The number of promoted electrons in cis-HNSO from density matrices under an energy cap

HNSO is a chain H–N–S–O with dihedral angle τ (0° is cis), with z pointing from N to S and H in the yz plane on the +y side. It has N–H = 1.03 Å, N–S = 1.54 Å, O–S = 1.48 Å, ∠HNS = 115°, ∠OSN = 120° and τ = 0°. Ĥ is the Coulomb Hamiltonian of 8 electrons (24 more are frozen) in 8 orbitals: 2a″² 12a′² 13a′² 3a″² of Hartree–Fock (RHF) in cc-pVDZ, and the 4 virtual combinations closest to the STO-3G space. Its rounded integrals define a finite-basis problem, not the continuum one. Energies are in mEh, with totals counted from E(RHF) = −527.336 Eh. The Fock levels are 2a″ −602 (47% on S), 12a′ −494 (58% on N), 13a′ −459 (58% on O), 3a″ −431 (52% on N), 4a″ 98 (49% on S), 14a′ 422 (50% on S), 15a′ 474 (38% on S) and 16a′ 615 (34% on N). Percentages are uncertified weights of orbitals on atoms and, below, of vectors in excitations i → a of the RHF determinant (only the largest are listed).

ψ is the lowest of 900 ¹A′ states (in Cs), and A is the number of promoted electrons, the total occupation of the orbitals that RHF leaves empty. Operators are projected on these states. Enclose ⟨A⟩ in ψ by semidefinite programs over the 583 elements of the one- and two-electron density matrices, given the electron number N, the spin S and an upper bound U on the energy. Bounds are rounded outwards. Widths are taken from the printed bounds; other table entries, intermediate steps and diagnostics use unrounded values.

The one-electron matrix of A has the rounded eigenvalues 0 (×4), 1 (×4). Filling the unrounded ones from either end with 4 pairs gives A₋ = 0 ≤ A ≤ A₊ = 8. Every state has ⟨O†O⟩ ≥ 0 for O ~ aa (D), a†a† (Q) and a†a (G), and ⟨O†O + OO†⟩ ≥ 0 for aaa (T1) and a†aa (T2). For O ~ a†a that keep its spin and spatial symmetry, the eigenstate ψ also obeys 13 Brillouin equations ⟨[Ĥ, O]⟩ = 0 (B) and, being the lowest, stability, ⟨[O†, [Ĥ, O]]⟩ ≥ 0 (St). So ⟨A⟩ lies between the extremes of A over all density matrices that pass these tests and have ⟨Ĥ⟩ ≤ U; no gap is needed. With U = −71.33, from full CI, verified dual solutions give these intervals, whose widths are in units of 0.149, the distance from RHF's 0 to the uncertified true 0.149:
conditions | largest block | seconds | energy ≥ | ⟨A⟩ | width
D and occupations ≤ 2 | 21 | 0.58 | −3079 | [A₋, 6.35] | 43
DQ | 21 | 1.3 | −754 | [0.00, 4.63] | 31
DQG | 34 | 2.9 | −79.5 | [0.07, 0.31] | 1.6
DQG + B | 34 | 3.1 | −79.5 | [0.07, 0.31] | 1.6
DQG + T1 + T2 | 260 | 110 | −71.71 | [0.128, 0.175] | 0.32
DQG + T1 + T2 + B | 260 | 110 | −71.71 | [0.129, 0.175] | 0.31

B removes under 3% of the DQG width. It cannot raise the energy bound, since the relaxed set is closed under orbital rotations. T1 and T2 take the distance from that bound to U from 8.17 to 0.38, for which a square-root law predicts a width of 0.24×√(0.38/8.17) ≈ 0.052; it is 0.047. Keeping occupations between 0 and 2, DQG + B gives [0.06, 0.36] without D, [0.06, 0.49] without Q and [0.01, 4.61] without G.

On states of this N and S, with the squares O†O sorted by O's spin, the DQG certificates read, with rounded multipliers, A − 0.07 ⪰ 0.00460(U − Ĥ) + squares, whose mean in ψ includes 60% from singlet G, 16% from triplet G and 12% from singlet Q; and 0.31 − A ⪰ 0.00970(U − Ĥ) + squares, whose mean in ψ includes 55% from singlet G, 24% from singlet Q and 10% from triplet G. DQG's extreme one-electron density matrices (uncertified) differ most in:
element | of A | at the minimum | in ψ | at the maximum
4a″ | 1 | 0.047 | 0.106 | 0.225
3a″ | 0 | 1.964 | 1.920 | 1.828
2a″–4a″ | 0 | 0.050 | 0.093 | 0.146
12a′–14a′ | 0 | 0.036 | 0.066 | 0.103
The minimum has |⟨[Ĥ, O]⟩| = 22 for the rotation of 2a″ into 4a″, and a violated doublet T2 condition, led by a†(3a″) a(3a″) a(4a″). The maximum has |⟨[Ĥ, O]⟩| = 30 for the rotation of 2a″ into 4a″, and a violated doublet T2 condition, led by a†(2a″) a(3a″) a(4a″).

Looser caps give these intervals, beside the extremes over genuine states under the same cap:
cap U | all ¹A′ states (uncertified) | DQG | DQG + B | DQG + B + St
none | – | [A₋, A₊] | [A₋, 6.80] | [A₋, 5.03]
0 (RHF) | [0.00, 0.65] | [A₋, 0.74] | [A₋, 0.73] | [A₋, 0.73]
−66.8 (CISD) | [0.08, 0.24] | [0.05, 0.35] | [0.06, 0.35] | [0.06, 0.35]
−71.33 (full CI) | [0.1449, 0.1528] | [0.07, 0.31] | [0.07, 0.31] | [0.07, 0.31]

With no cap, B and St leave 63% of DQG's interval, and B alone 85%. Every other configuration has A ≥ 1, so the RHF determinant has a weight of at least 0.825 in ψ.